A sum of squares for the ionic Hubbard model on a triangle with three tails

The operator cᵢσ removes an electron of spin σ, with nᵢσ = c†ᵢσcᵢσ and nᵢ = nᵢ↑ + nᵢ↓. Summing over both spins, over all sites and over the bonds 1–2, 1–3, 1–4, 2–3, 2–5, 3–6, H = −Σ t(c†ᵢσcⱼσ + h.c.) + Σ U nᵢ↑nᵢ↓ + Σ ε nᵢ. There are N particles. Enclose the lowest eigenvalue E₀ for
  (a) t = 3 on 1–2, 1–3, 2–3 and 1 elsewhere; U = −4; ε = 0 on sites 1, 2, 3 and 1 elsewhere; N = 2
  (b) t = 3 on 1–2, 1–3, 2–3 and −1 elsewhere; U = 2; ε = 0 on sites 1, 2, 3 and 1 elsewhere; N = 5

Bounds are rounded outwards (lower ones down, upper ones up). Unless stated otherwise, percentages come from the rounded numbers as printed.

(a) The aim is to write the energy as a constant plus squares A†A, whose means cannot be negative. H is unchanged by complex conjugation, ↑ ↔ ↓ and the site permutations (1 2 3)(4 5 6) and (1 2)(4 5). Average the ground state over the group that these generate, and write ≃ between operators that then have equal means. Then H ≃ 6n₄↑ − 36c†₁↑c₂↑ − 12c†₁↑c₄↑ − 12n₁↑n₁↓ − 12n₄↑n₄↓. Take
  A₁ = n₂↑ − 6c†₂↑c₅↑ (a G condition, as squares of one-body operators are called)
    A₁†A₁ = n₂↑ + 36n₅↑ − 36n₂↑n₅↑ − (6c†₂↑c₅↑ + h.c.) ≃ n₁↑ + 36n₄↑ − 12c†₁↑c₄↑ − 36n₁↑n₄↑
  A₂ = n₁↓ + 9n₂↑ − 9c†₂↑c₁↑ − 3n₂↑n₂↓
    A₂†A₂ = 81n₁↑ + n₁↓ + 81n₂↑ − 81n₁↑n₂↑ + 18n₁↓n₂↑ − 45n₂↑n₂↓ − 6n₁↓n₂↑n₂↓ − (81c†₁↑c₂↑ + 9n₁↓c†₁↑c₂↑ − 27n₂↓c†₁↑c₂↑ + h.c.) ≃ 163n₁↑ − 162c†₁↑c₂↑ − 45n₁↑n₁↓ − 81n₁↑n₂↑ + 18n₁↑n₂↓ + 36n₁↑c†₁↓c₂↓ − 6n₁↑n₁↓n₂↑
  A₃ = 3c†₁↑c₂↓ + 5c†₂↑c₂↓ + 3c†₃↑c₂↓ (a G condition)
    A₃†A₃ = 43n₂↓ − 9n₁↑n₂↓ − 25n₂↑n₂↓ − 9n₂↓n₃↑ − (15n₂↓c†₁↑c₂↑ + 9n₂↓c†₁↑c₃↑ + 15n₂↓c†₂↑c₃↑ + h.c.) ≃ 43n₁↑ − 25n₁↑n₁↓ − 18n₁↑n₂↓ − 60n₁↑c†₁↓c₂↓ − 18n₁↑c†₂↓c₃↓
  A₄ = 3c†₂↑c₁↓ − 3c†₂↑c₃↓ + 10c†₅↑c₅↓ (a G condition)
    A₄†A₄ = 9n₁↓ + 9n₃↓ + 100n₅↓ − 9n₁↓n₂↑ − 9n₂↑n₃↓ − 100n₅↑n₅↓ − (9c†₁↓c₃↓ − 9n₂↑c†₁↓c₃↓ − 30c†₁↓c†₅↑c₅↓c₂↑ + 30c†₂↑c†₅↓c₅↑c₃↓ + h.c.) ≃ 18n₁↑ + 100n₄↑ − 18c†₁↑c₂↑ − 18n₁↑n₂↓ − 100n₄↑n₄↓ + 18n₁↑c†₂↓c₃↓
  (Σn − 2) ≃ −2 + 6n₁↑ + 6n₄↑, whose mean is 0
Let W = 24A₁†A₁ + 5A₂†A₂ + 3A₃†A₃ + 3A₄†A₄ − 170(Σn − 2), and compare it with the energy term by term:
operator | coefficient in W | in 24H
c†₁↑c₂↑ | 5·(−162) + 3·(−18) = −864 | −864
c†₁↑c₄↑ | 24·(−12) = −288 | −288
n₁↑n₁↓ | 5·(−45) + 3·(−25) = −300 | −288
n₄↑n₄↓ | 3·(−100) = −300 | −288
n₄↑ | 24·36 + 3·100 − 170·6 = 144 | 144
n₁↑ | 24 + 5·163 + 3·43 + 3·18 − 170·6 = 2 | 0
n₁↑n₄↑ | 24·(−36) = −864 | 0
n₁↑n₂↓ | 5·18 + 3·(−18) + 3·(−18) = −18 | 0
n₁↑c†₁↓c₂↓ | 5·36 + 3·(−60) = 0 | 0
n₁↑n₁↓n₂↑ | 5·(−6) = −30 | 0
n₁↑n₂↑ | 5·(−81) = −405 | 0
n₁↑c†₂↓c₃↓ | 3·(−18) + 3·18 = 0 | 0
1 | −170·(−2) = 340 | 0
So 24H ≃ W − 340 − 2n₁↑ + 12n₁↑n₁↓ + 405n₁↑n₂↑ + 18n₁↑n₂↓ + 864n₁↑n₄↑ + 12n₄↑n₄↓ + 30n₁↑n₁↓n₂↑. As ⟨W⟩ ≥ 0 and products of n's have means in [0, 1] and the other terms in [−½, ½], E₀ ≥ (−340 − 2)/24 = −57/4 = −14.25.

For an upper bound, take the product (unnormalized; a ket lists its sites' occupations 0, ↑, ↓ or 2, and its own creation operators stand in the order of those sites, ↑ before ↓):
  5|200⟩ + 4|↑↓0⟩ + 4|↑0↓⟩ − 4|↓↑0⟩ − 4|↓0↑⟩ + 5|020⟩ + 4|0↑↓⟩ − 4|0↓↑⟩ + 5|002⟩ on sites 1, 2 and 3, with ⟨c†₁↑c₂↑⟩ = ⟨c†₁↓c₂↓⟩ = ⟨c†₁↑c₃↑⟩ = ⟨c†₁↓c₃↓⟩ = ⟨c†₂↑c₃↑⟩ = ⟨c†₂↓c₃↓⟩ = 56/171, ⟨n₁↑n₁↓⟩ = ⟨n₂↑n₂↓⟩ = ⟨n₃↑n₃↓⟩ = 25/171
  |0⟩ on site 4
  |0⟩ on site 5
  |0⟩ on site 6
The blocks are created one after another. Between two of them, hopping has mean 0, and densities are independent. This gives −36·(56/171) = −224/19 from the hopping, −12·(25/171) = −100/57 from the interaction and 0 from the site terms. So ⟨H⟩ = −772/57 ≤ −13.5438.

Hence −14.25 ≤ E₀ ≤ −13.5438, a gap of 6.0% of the energy that the trial state gains by hopping (11.789). Numerically (uncertified) E₀ ≈ −13.7743, so the lower bound has 67% of the slack. Of the unrounded lower bound's slack in the ground state, in shares rounded to add up, the squares in turn hold 7%, 26%, 12%, 14%, and the leftover terms 41%.

(b) Average as before. Then H ≃ 6n₄↑ − 36c†₁↑c₂↑ + 12c†₁↑c₄↑ + 6n₁↑n₁↓ + 6n₄↑n₄↓. Take
  A₁ = 3c₁↑ − 7c₂↑ + 4c₃↑ − 4c₅↑ − n₂↓c₂↑
    A₁†A₁ = 9n₁↑ + 49n₂↑ + 16n₃↑ + 16n₅↑ + 15n₂↑n₂↓ − (21c†₁↑c₂↑ − 12c†₁↑c₃↑ + 12c†₁↑c₅↑ + 28c†₂↑c₃↑ − 28c†₂↑c₅↑ + 16c†₃↑c₅↑ + 3n₂↓c†₁↑c₂↑ + 4n₂↓c†₂↑c₃↑ − 4n₂↓c†₂↑c₅↑ + h.c.) ≃ 74n₁↑ + 16n₄↑ − 74c†₁↑c₂↑ + 56c†₁↑c₄↑ − 56c†₁↑c₅↑ + 15n₁↑n₁↓ − 14n₁↑c†₁↓c₂↓ + 8n₁↑c†₁↓c₄↓
  A₂ = 4c†₁↑ + 5c†₂↑ + 4c†₃↑ − 2c†₅↑ − n₂↓c†₂↑
    A₂†A₂ = 61 − 16n₁↑ − 25n₂↑ − 9n₂↓ − 16n₃↑ − 4n₅↑ + 9n₂↑n₂↓ − (20c†₁↑c₂↑ + 16c†₁↑c₃↑ − 8c†₁↑c₅↑ + 20c†₂↑c₃↑ − 10c†₂↑c₅↑ − 8c†₃↑c₅↑ − 4n₂↓c†₁↑c₂↑ − 4n₂↓c†₂↑c₃↑ + 2n₂↓c†₂↑c₅↑ + h.c.) ≃ 61 − 66n₁↑ − 4n₄↑ − 112c†₁↑c₂↑ + 20c†₁↑c₄↑ + 32c†₁↑c₅↑ + 9n₁↑n₁↓ + 16n₁↑c†₁↓c₂↓ − 4n₁↑c†₁↓c₄↓
  A₃ = c†₂↓c₁↓ − 2n₂↑n₂↓
    A₃†A₃ = n₁↓ − n₁↓n₂↓ + 4n₂↑n₂↓ − (2n₂↑c†₁↓c₂↓ + h.c.) ≃ n₁↑ + 4n₁↑n₁↓ − n₁↑n₂↑ − 4n₁↑c†₁↓c₂↓
  (Σn − 5) ≃ −5 + 6n₁↑ + 6n₄↑, whose mean is 0
Let W = 4A₁†A₁ + 7A₂†A₂ + 14A₃†A₃ + 24(Σn − 5):
operator | in W | in 30H
c†₁↑c₂↑ | 4·(−74) + 7·(−112) = −1080 | −1080
c†₁↑c₄↑ | 4·56 + 7·20 = 364 | 360
n₁↑n₁↓ | 4·15 + 7·9 + 14·4 = 179 | 180
n₄↑n₄↓ | 0 | 180
n₄↑ | 4·16 + 7·(−4) + 24·6 = 180 | 180
n₁↑ | 4·74 + 7·(−66) + 14 + 24·6 = −8 | 0
c†₁↑c₅↑ | 4·(−56) + 7·32 = 0 | 0
n₁↑c†₁↓c₂↓ | 4·(−14) + 7·16 + 14·(−4) = 0 | 0
n₁↑c†₁↓c₄↓ | 4·8 + 7·(−4) = 4 | 0
n₁↑n₂↑ | 14·(−1) = −14 | 0
1 | 7·61 + 24·(−5) = 307 | 0
So 30H ≃ W − 307 + 8n₁↑ − 4c†₁↑c₄↑ + n₁↑n₁↓ + 14n₁↑n₂↑ + 180n₄↑n₄↓ − 4n₁↑c†₁↓c₄↓. Thus E₀ ≥ (−307 − 2 − 2)/30 = −311/30 ≥ −10.3667.

For an upper bound, take the product:
  6|200⟩ + 7|↑↓0⟩ + 7|↑0↓⟩ − 7|↓↑0⟩ − 7|↓0↑⟩ + 6|020⟩ + 7|0↑↓⟩ − 7|0↓↑⟩ + 6|002⟩ on sites 1, 2 and 3, with ⟨c†₁↑c₂↑⟩ = ⟨c†₁↓c₂↓⟩ = ⟨c†₁↑c₃↑⟩ = ⟨c†₁↓c₃↓⟩ = ⟨c†₂↑c₃↑⟩ = ⟨c†₂↓c₃↓⟩ = 133/402, ⟨n₁↑n₁↓⟩ = ⟨n₂↑n₂↓⟩ = ⟨n₃↑n₃↓⟩ = 6/67
  |↑⟩ on site 4
  |↑⟩ on site 5
  |↑⟩ on site 6
This gives −36·(133/402) = −798/67 from the hopping, 6·(6/67) = 36/67 from the interaction and 3 from the site terms. So ⟨H⟩ = −561/67 ≤ −8.3731.

Hence −10.3667 ≤ E₀ ≤ −8.3731, a gap of 17% of the energy that the trial state gains by hopping (11.910). Numerically E₀ ≈ −9.2802, so the lower bound has 54% of the slack.